Heat-bath dynamics of the 3-state Potts chain

Each site of an infinite chain has one of the colours a, b, c. A configuration's weight has a factor 1/4 for each pair of equal neighbours and 1/2 for each a. At rate 1 each site is redrawn given all the others. Bound the generator's gap Δ in equilibrium.

All bounds are rounded outwards (lower ones down, upper ones up). The percentage width comes from the printed bounds, as does the percentage after “at least”, which is rounded down.

Minus the generator is H = Σhᵢ, with projectors hᵢ = 1 − (conditional average over site i). In each context, with a dot for that site, the odds of a:b:c are
1:32:32 in a·a
1:2:8 in a·b b·a
1:8:2 in a·c c·a
8:1:16 in b·b
2:1:1 in b·c c·b
8:16:1 in c·c

Path coupling gives Δ ≥ κ if a one-site difference between two copies always heals faster, by κ, than it spreads. The difference heals at rate 1, and spreads at the total variation by which it shifts a neighbour's law. When the site beyond is a, b, c, that is:
difference | either side | worst total
a/b | 222/715, 63/275, 21/44 | 21/22
a/c | 222/715, 21/44, 63/275 | 21/22
b/c | 6/11, 39/100, 39/100 | 12/11
So κ = 1 − 12/11 = −1/11, which fails.

H² is H plus anticommutators, and only nearby ones can be negative. They obey {hᵢ,hⱼ} ≥ −c(hᵢ + hⱼ), with c the largest canonical correlation below 1 between the two sites, given the rest. The leading cases, one for each nonzero value:
context | joint weights | c²
a··a | [[1,32,32], [32,64,256], [32,256,64]] | (511225x − 2916)(121x − 36) = 0, x = 36/121
a··b | [[1,2,8], [32,4,64], [32,16,16]] | 0.170
b··b | [[4,8,32], [8,1,16], [32,16,16]] | 0.210
b··c | [[1,8,2], [2,1,1], [8,16,1]] | 0.0790
So c ≤ 6/11: H² ≥ (1 − 2c)H has coefficient −1/11 and fails.

The transfer matrix on a, b, c is [[1,8,8], [4,2,8], [4,8,2]]/8. From (4x + 3)(32x² − 44x − 27) = 0 its top eigenvalue is (11 + √337)/16, with left vector (1, 1.710, 1.710) and right (1, 0.8549, 0.8549). Unrounded, these give P(aa) = 0.0174, P(ab) = 0.119, P(ac) = 0.119, P(ba) = 0.119, P(bb) = 0.0508, P(bc) = 0.203, P(ca) = 0.119, P(cb) = 0.203, P(cc) = 0.0508, which add up to 1 before rounding.

Upper bounds. A test function Σₓe^(ikx)uₓ gives Δ ≤ f/S, its Dirichlet form over its variance, per site. Below, [w] is 1 where the string w occurs and 0 elsewhere. For u = [b] − [c] at k = π, f sums probability × rate × |change|² over one direction of each move that contributes: a(b→a)a 0.0379 × 1/65 × 1; a(b→a)b 0.0162 × 1/11 × 1; a(b→a)c 0.0647 × 1/11 × 1; a(c→a)a 0.0379 × 1/65 × 1; a(c→a)b 0.0647 × 1/11 × 1; a(c→a)c 0.0162 × 1/11 × 1; a(c→b)a 0.0379 × 32/65 × 4; a(c→b)b 0.0647 × 2/11 × 4; a(c→b)c 0.0162 × 8/11 × 4; b(b→a)a 0.0162 × 1/11 × 1; b(b→a)b 0.00692 × 8/25 × 1; b(b→a)c 0.0277 × 1/2 × 1; b(c→a)a 0.0647 × 1/11 × 1; b(c→a)b 0.111 × 8/25 × 1; b(c→a)c 0.0277 × 1/2 × 1; b(c→b)a 0.0647 × 2/11 × 4; b(c→b)b 0.111 × 1/25 × 4; b(c→b)c 0.0277 × 1/4 × 4; c(b→a)a 0.0647 × 1/11 × 1; c(b→a)b 0.0277 × 1/2 × 1; c(b→a)c 0.111 × 8/25 × 1; c(c→a)a 0.0162 × 1/11 × 1; c(c→a)b 0.0277 × 1/2 × 1; c(c→a)c 0.00692 × 8/25 × 1; c(c→b)a 0.0162 × 8/11 × 4; c(c→b)b 0.0277 × 1/4 × 4; c(c→b)c 0.00692 × 16/25 × 4. S is the Fourier sum of the covariances at all distances, and both come from unrounded values. The best few distinct bounds from each length of string, with k the best multiple of π/2 or π/3 for each u:
u | mean | covariance at distance 0, 1, … | k | S | f | Δ ≤
[a] | 0.255 | 0.190, −0.0476, 0.0119 | π | 0.3169 | 0.1612 | 0.509
[b] | 0.373 | 0.234, −0.0880, 0.0341 | π | 0.523 | 0.169 | 0.324
[a] − [b] | −0.118 | 0.614, −0.183, 0.0580 | π | 1.157 | 0.4913 | 0.425
[b] − [c] | 0 | 0.745, −0.305, 0.124 | π | 1.78 | 0.515 | 0.290
[ab] | 0.119 | 0.105, −0.0141, 0.00353 | π | 0.1423 | 0.1257 | 0.884
[bc] | 0.203 | 0.162, −0.0412, 0.0191 | π | 0.31135 | 0.17031 | 0.548
[abc] | 0.0647 | 0.0605, −0.00419, −0.00419 | π | 0.0577 | 0.0699 | 1.22
[bcb] | 0.111 | 0.0984, −0.0122, 0.0206 | π | 0.190 | 0.149 | 0.785
Optimizing u on 2, 3, 4, 5 sites (6, 18, 54, 162 parameters, 0.1 s) gives Δ ≤ 0.2898, 0.28500, 0.28488, 0.28487 at k = π.

Lower bounds. Let εₘ be the least nonzero level of m consecutive terms with the worst fixed boundary. Terms more than 1 apart commute, so their products are ≥ 0, and ‖h‖ ≤ 1. Squaring the block and adding its translates, as Knabe did, then gives Δ ≥ (mεₘ − 1)/(m − 1). Gosset and Mozgunov's weights j(m + 1 − j) on the terms give (35/32)(ε₅ − 1/7) at m = 5. A semidefinite program also finds a γ for which H² − γH splits into positive m-term pieces and positive distant products, so Δ ≥ γ.
m | largest matrix | εₘ ≥ | that boundary | Knabe | Gosset–Mozgunov | unknowns in the program | γ | seconds
2 | 9 | 5/11 | a…a | none | none | 27 | 0.209 | 0.04
3 | 27 | 0.4098 | a…a | 0.1147 | 0.1525 | 324 | 0.2775 | 0.1
4 | 81 | 0.3626 | a…a | 0.150 | 0.193 | 3159 | 0.28422 | 7
5 | 243 | 0.3444 | a…a | 0.1805 | 0.220 | – | not run | 0.2

So 0.28422 ≤ Δ ≤ 0.28487, a width of 0.23% of the upper bound. The level ε₅ exceeds Δ by at least 20%.